Handy–Bessis bounds for the potential 0.5x⁴ − 0.5x³ on x > 0

A particle is held in x > 0 by a hard wall, where ψ = 0. It has H = p² + V, with V = 0.5x⁴ − 0.5x³ and ħ = 2m = 1. Bound the lowest level, E₀.

Bounds, including derived ones, are rounded outwards (lower ones down, upper ones up). Widths come from the printed numbers.

The lowest state has no node, so μₜ = ∫xᵗψ dx are the moments of a positive measure. For a test function h, (H − E)h = R with
  R = −h″ + (0.5x⁴ − 0.5x³ − E)h.
At E = E₀, ∫Rψ dx = −σh(0), where σ = |ψ′| at x = 0. Taking h = xᵗ gives
  0.5μₜ₊₄ − 0.5μₜ₊₃ − Eμₜ − t(t − 1)μₜ₋₂ + σδₜ₀ = 0
With μ₀ = 1, in terms of E, μ₁, μ₂, μ₃ and μ₄,
  σ = E + 0.5μ₃ − 0.5μ₄
  μ₅ = 2Eμ₁ + μ₄
  μ₆ = 4 + 2Eμ₁ + 2Eμ₂ + μ₄
  μ₇ = 4 + 12μ₁ + 2Eμ₁ + 2Eμ₂ + 2Eμ₃ + μ₄

Their Hankel matrix must be positive, also when weighted by x. For instance,
  μ₃μ₅ − μ₄² = 2Eμ₁μ₃ + μ₃μ₄ − μ₄² ≥ 0
  μ₄μ₆ − μ₅² = 4μ₄ − 4E²μ₁² − 2Eμ₁μ₄ + 2Eμ₂μ₄ ≥ 0
Where that fails, some h has R > 0 and is not negative at a wall, which the integral above forbids at E₀. At E = 1.7,
  h = x⁴ − 3x³ − 3x² + 11.7x + 0.1
  h″ = 12x² − 18x − 6
  R = 0.5x⁸ − 2x⁷ + 7.35x⁵ − 7.5x⁴ + 5.05x³ − 6.9x² − 1.89x + 5.83
R is positive for x > 0, with minimum 0.072 at x ≈ 1.19. As h > 0 too, the local energy E + R/h exceeds E, and E₀ > 1.7 (Barta).
At E = 2.34,
  h = x⁶ − 5x⁵ + 27x³ − 12x² − 41.1x + 0.03
  h″ = 30x⁴ − 100x³ + 162x − 24
  R = 0.5x¹⁰ − 3x⁹ + 2.5x⁸ + 13.5x⁷ − 21.84x⁶ − 2.85x⁵ − 9.435x⁴ + 36.805x³ + 28.08x² − 65.826x + 23.9298
R is positive for x > 0, with minimum 0.068 at x ≈ 0.692. Here h(0) = 0.03, and h changes sign at x ≈ 7.30×10⁻⁴ and 2.50. Kept only where h < 0, so that hR < 0, the test function is a trial state of energy below E, so E₀ < 2.34.
The table has the best bounds found as more moments are used, each with an exactly checked h. Diagonalization guides the search for E. The interval's width is relative to the first excitation energy, E₁ − E₀ ≈ 5.18.

moments up to | matrix size | E₀ | width | seconds
x⁴ | 3 | ≥ −0.1 | — | 0.02
x⁶ | 4 | ≥ −0.1 | — | 0.03
x⁸ | 5 | ≥ 1.80 | — | 0.04
x¹⁰ | 6 | [1.81, 2.29] | 0.093 | 0.05
x¹² | 7 | [2.136, 2.27] | 0.026 | 0.06
x¹⁴ | 8 | [2.139, 2.169] | 0.0058 | 0.07
x¹⁶ | 9 | [2.1615, 2.1678] | 0.0012 | 0.08
x²⁰ | 11 | [2.16280, 2.16306] | 5.0×10⁻⁵ | 0.1
x²⁴ | 13 | [2.1628577, 2.162868] | 2.0×10⁻⁶ | 0.2
x²⁸ | 15 | [2.16286011, 2.16286047] | 6.9×10⁻⁸ | 0.3

With moments up to x¹⁰: without the matrix weighted by x, only E₀ ≥ 0.6 is found. Any positive factor may multiply both the measure and the test function, which changes the recursion. With moments up to x¹⁰, and factors scaled to the diagonalized state's size:

factor | E₀ | width
exp(−0.6x) | [1.97, 2.39] | 0.081
exp(−1.4x) | [2.06, 2.8] | 0.14
exp(−3x) | [1.69, 2.35] | 0.13
exp(−0.2x²) | [2.07, 2.30] | 0.044
exp(−0.5x²) | [2.121, 2.25] | 0.025
exp(−1.3x²) | [0.9, 2.7] | 0.35

With the factor exp(−0.5x²),
  R = −h″ + 2xh′ + (0.5x⁴ − 0.5x³ − x² + 1 − E)h
  0.5μₜ₊₄ − 0.5μₜ₊₃ − μₜ₊₂ + [(2t + 1) − E]μₜ − t(t − 1)μₜ₋₂ + σδₜ₀ = 0
At E = 2.1,
  h = x⁶ − 5.6x⁵ + 7x⁴ + 0.6x³ − x² + 28x + 0.05
  h′ = 6x⁵ − 28x⁴ + 28x³ + 1.8x² − 2x + 28
  h″ = 30x⁴ − 112x³ + 84x² + 3.6x − 2
  R = 0.5x¹⁰ − 3.3x⁹ + 5.3x⁸ + 2.4x⁷ + 3.1x⁶ − 35.94x⁵ + 5.325x⁴ + 86.915x³ − 86.95x² + 21.6x + 1.945
R is positive for x > 0, with minimum 0.14 at x ≈ 1.55. Also h > 0, so E₀ > 2.1.
At E = 2.28,
  h = x⁶ + 100x⁵ − 100x⁴ − 100x³ − 60x² − 1600x + 3
  h′ = 6x⁵ + 500x⁴ − 400x³ − 300x² − 120x − 1600
  h″ = 30x⁴ + 2000x³ − 1200x² − 600x − 120
  R = 0.5x¹⁰ + 49.5x⁹ − 101x⁸ − 100x⁷ + 130.72x⁶ + 202x⁵ + 159.5x⁴ − 873.5x³ + 1033.8x² − 552x + 116.16
R is positive for x > 0, with minimum 6.2 at x ≈ 0.545. Here h(0) = 3, and h changes sign at x ≈ 0.00187 and 2.48, so E₀ < 2.28.

moments up to | E₀ with this factor | width | seconds
x⁴ | ≥ −0.5 | — | 0.02
x⁶ | ≥ 0.9 | — | 0.1
x⁸ | [1.70, 2.31] | 0.12 | 0.04
x¹⁰ | [2.121, 2.25] | 0.025 | 0.05
x¹² | [2.156, 2.175] | 0.0037 | 0.05
x¹⁴ | [2.1603, 2.1638] | 6.8×10⁻⁴ | 0.07
x¹⁶ | [2.16277, 2.16331] | 1.0×10⁻⁴ | 0.09
x²⁰ | [2.1628579, 2.162871] | 2.5×10⁻⁶ | 0.1
x²⁴ | [2.16286008, 2.16286034] | 5.0×10⁻⁸ | 0.2

Together, these bounds put E₀ in [2.16286011, 2.16286034].

Let E* be the lowest level for V = 0.5x⁴ − 0.25x³. With test functions exp(−0.5x²) h,
  R = −h″ + 2xh′ + (0.5x⁴ − 0.25x³ − x² + 1 − E)h
  0.5μₜ₊₄ − 0.25μₜ₊₃ − μₜ₊₂ + [(2t + 1) − E]μₜ − t(t − 1)μₜ₋₂ + σδₜ₀ = 0
  σ = −1 + E + μ₂ + 0.25μ₃ − 0.5μ₄
  μ₅ = −6μ₁ + 2Eμ₁ + 2μ₃ + 0.5μ₄
  μ₆ = 4 − 3μ₁ + Eμ₁ − 10μ₂ + 2Eμ₂ + μ₃ + 2.25μ₄
At E = 2.6,
  h = x⁶ − 4.6x⁵ + 4x⁴ + 0.3x³ − 0.5x² + 28.8x + 0.01
  h′ = 6x⁵ − 23x⁴ + 16x³ + 0.9x² − x + 28.8
  h″ = 30x⁴ − 92x³ + 48x² + 1.8x − 1
  R = 0.5x¹⁰ − 2.55x⁹ + 2.15x⁸ + 3.75x⁷ + 6.075x⁶ − 24.415x⁵ − 11.095x⁴ + 64.5175x³ − 49.21x² + 9.72x + 0.984
R is positive for x > 0, with minimum 0.022 at x ≈ 1.39. Also h > 0, so E* > 2.6.
At E = 2.77,
  h = x⁴ − x³ − 0.4x² − 8x + 0.01
  h′ = 4x³ − 3x² − 0.8x − 8
  h″ = 12x² − 6x − 0.8
  R = 0.5x⁸ − 0.75x⁷ − 0.95x⁶ − 2.9x⁵ + 8.635x⁴ + 3.7675x³ − 12.902x² + 4.16x + 0.7823
R is positive for x > 0, with minimum 0.046 at x ≈ 0.794. Here h(0) = 0.01, and h changes sign at x ≈ 0.00125 and 2.47, so E* < 2.77.
Moments up to x²⁴ put E* in [2.62557137, 2.62557156], and E* − E₀ in [0.46271103, 0.46271145].